Free energy of the repulsive lattice gas on the medial bow-tie lattice

The infinite medial bow-tie lattice has sites A to E in each cell (x,y). The bonds are A–B, A–C, A–D(0,−1), A–E(0,−1), B–C, B–C(−1,0), B–D, C–E, D–E, D–E(−1,0) and their translates, where a bare letter means cell 0. Each site holds n = 0 or 1 particles. The Boltzmann weight has a factor (1/2)^(nᵢnⱼ) for each bond and 6^nᵢ for each site. Z sums these weights on a box of N sites with free boundaries. Bound p = lim (ln Z)/N, which is −βf per site.

Bounds are rounded outwards (lower ones down, upper ones up). Gaps and percentages come from the printed numbers.

Give the states 0, 1 independent probabilities (4/9, 5/9) on every site. By Gibbs–Bogoliubov, p is at least any state's entropy plus its mean log weight, here 0.6870 + (50/81) ln(1/2) + (5/9) ln 6, so p ≥ 1.2545.

Order the sites by y, then x, then letter, and write the weight as a product of one factor W per site, which depends on that site and on a few earlier ones, its shield. Summing over the last site turns its W into a number R(shield), and so on backwards, so each site multiplies Z by between min R and max R. Moving a positive factor from some sites in one W to their translates in another leaves p unchanged, and can make R more even. Each site is numbered 0, and its shield 1, 2, … is the first k of its list.
A: E(0,−1), D(0,−1), C(−1,0), E(−1,0), D(1,−1), E(1,−1), D(2,−1), E(2,−1), D(−1,0)
B: A, C(−1,0), E(−1,0), D(1,−1), E(1,−1), D(−1,0), D(2,−1), E(2,−1), D(3,−1)
C: B, A, D(1,−1), E(1,−1), E(−1,0), D(2,−1), E(2,−1), D(−1,0), D(3,−1)
D: B, E(−1,0), C, D(−1,0), D(1,−1), E(1,−1), D(2,−1), E(2,−1), D(−2,0)
E: D, C, D(1,−1), E(1,−1), D(−1,0), E(−1,0), D(2,−1), E(2,−1), D(−2,0)

With nothing moved, only the sites that interact with site 0 matter.
A: W = (1/2)^(n₀n₁ + n₀n₂) · 6^n₀, so R(00) = 1 + 6 = 7, R(01) = R(10) = 1 + 3 = 4, R(11) = 1 + 3/2 = 5/2.
B: W = (1/2)^(n₀n₁ + n₀n₂) · 6^n₀, so R(00) = 1 + 6 = 7, R(01) = R(10) = 1 + 3 = 4, R(11) = 1 + 3/2 = 5/2.
C: W = (1/2)^(n₀n₁ + n₀n₂) · 6^n₀, so R(00) = 1 + 6 = 7, R(01) = R(10) = 1 + 3 = 4, R(11) = 1 + 3/2 = 5/2.
D: W = (1/2)^(n₀n₁ + n₀n₂) · 6^n₀, so R(00) = 1 + 6 = 7, R(01) = R(10) = 1 + 3 = 4, R(11) = 1 + 3/2 = 5/2.
E: W = (1/2)^(n₀n₁ + n₀n₂) · 6^n₀, so R(00) = 1 + 6 = 7, R(01) = R(10) = 1 + 3 = 4, R(11) = 1 + 3/2 = 5/2.
Hence 5/2 × 5/2 × 5/2 × 5/2 × 5/2 ≤ e^(5p) ≤ 7 × 7 × 7 × 7 × 7, and 0.916 ≤ p ≤ 1.946.

At k = 2, move factors from 2 of A to 0 of D; 1 of A to 0 of E; 1 of B to 0 of A; 2 of B to 0 of C; 2 of C to 0 of A; 1 of C to 0 of B; 1 of D to 0 of B; 2 of D to 0 of E and 2 of E to 0 of C.
A: W = (1/2)^(n₀n₁ + n₀n₂) · 6^n₀ · (3/2)^(−2n₀ + n₁ + n₂), so R(00) = 1 + 8/3 = 11/3, R(01) = R(10) = 3/2 + 2 = 7/2, R(11) = 9/4 + 3/2 = 15/4.
B: W = (1/2)^(n₀n₁ + n₀n₂) · 6^n₀ · (3/2)^(−n₀ + n₁ + n₂) · (5/8)^n₀, so R(00) = 1 + 5/2 = 7/2, R(01) = R(10) = 3/2 + 15/8 = 27/8, R(11) = 9/4 + 45/32 = 117/32.
C: W = (1/2)^(n₀n₁ + n₀n₂) · 6^n₀ · (2/3)^(n₀ − n₁ − n₂) · (5/7)^n₀, so R(00) = R(11) = 1 + 20/7 = 27/7, R(01) = R(10) = 3/2 + 15/7 = 51/14.
D: W = (1/2)^(n₀n₁ + n₀n₂) · 6^n₀ · (2/3)^n₀ · (8/5)^(n₁ + n₂), so R(00) = 1 + 4 = 5, R(01) = R(10) = 8/5 + 16/5 = 24/5, R(11) = 2×64/25 = 128/25.
E: W = (1/2)^(n₀n₁ + n₀n₂) · 6^n₀ · (2/3)^n₀ · (5/8)^n₀ · (7/5)^n₂, so R(00) = 1 + 5/2 = 7/2, R(01) = 7/5 + 7/4 = 63/20, R(10) = 1 + 5/4 = 9/4, R(11) = 7/5 + 7/8 = 91/40.
Hence 7/2 × 27/8 × 51/14 × 24/5 × 9/4 ≤ e^(5p) ≤ 15/4 × 117/32 × 27/7 × 128/25 × 7/2, and 1.228 ≤ p ≤ 1.371.

Next, arbitrary moved factors are optimized for each side separately, the lower one by a local search. The upper bound is then the Markov entropy decomposition, which replaces the entropy per site by that of a site given its shield. Gaps are relative to Δ = p − 1.2425, the gain over uniformly random states, which is 0.0394 at the midpoint of the best bounds.
k | shield states | p ≥ | p ≤ | gap/Δ | time
2 | 20 | 1.269 | 1.297 | 71% | 0.2 s
3 | 40 | 1.2797 | 1.2839 | 11% | 0.2 s
4 | 80 | 1.2810 | 1.2829 | 4.8% | 0.3 s
5 | 160 | 1.28180 | 1.28206 | 0.66% | 0.3 s
6 | 320 | 1.281901 | 1.281955 | 0.14% | 0.6 s
7 | 640 | 1.281915 | 1.281942 | 0.069% | 1 s
8 | 1,280 | 1.2819261 | 1.2819297 | 0.0091% | 4 s
9 | 2,560 | 1.2819268 | 1.2819290 | 0.0056% | 22 s

The Bethe approximation, 1.2836, lies 4.2% of Δ above the best upper bound. At k = 6, the upper bound is 1.946 with nothing moved, 1.3117 with one-site factors, 1.282053 with pairs, 1.281956 with triples and 1.281955 with four-site factors, as with all factors.

The local distribution that attains the k = 9 upper bound has, uncertified, ⟨nᵢnⱼ⟩ = 0.271 and ⟨nᵢ⟩ = 0.556, against 0.309 and 0.556 in the product state. With the weight 6^(nᵢ) changed to w^(nᵢ), w = 400/67 gives p ≤ 1.2791587 and w = 603/100 gives p ≤ 1.2847027. As p is convex in ln w, with slope ⟨nᵢ⟩, chords to p ≥ 1.2819268 prove 0.5550 ≤ ⟨nᵢ⟩ ≤ 0.5566, averaged over sites.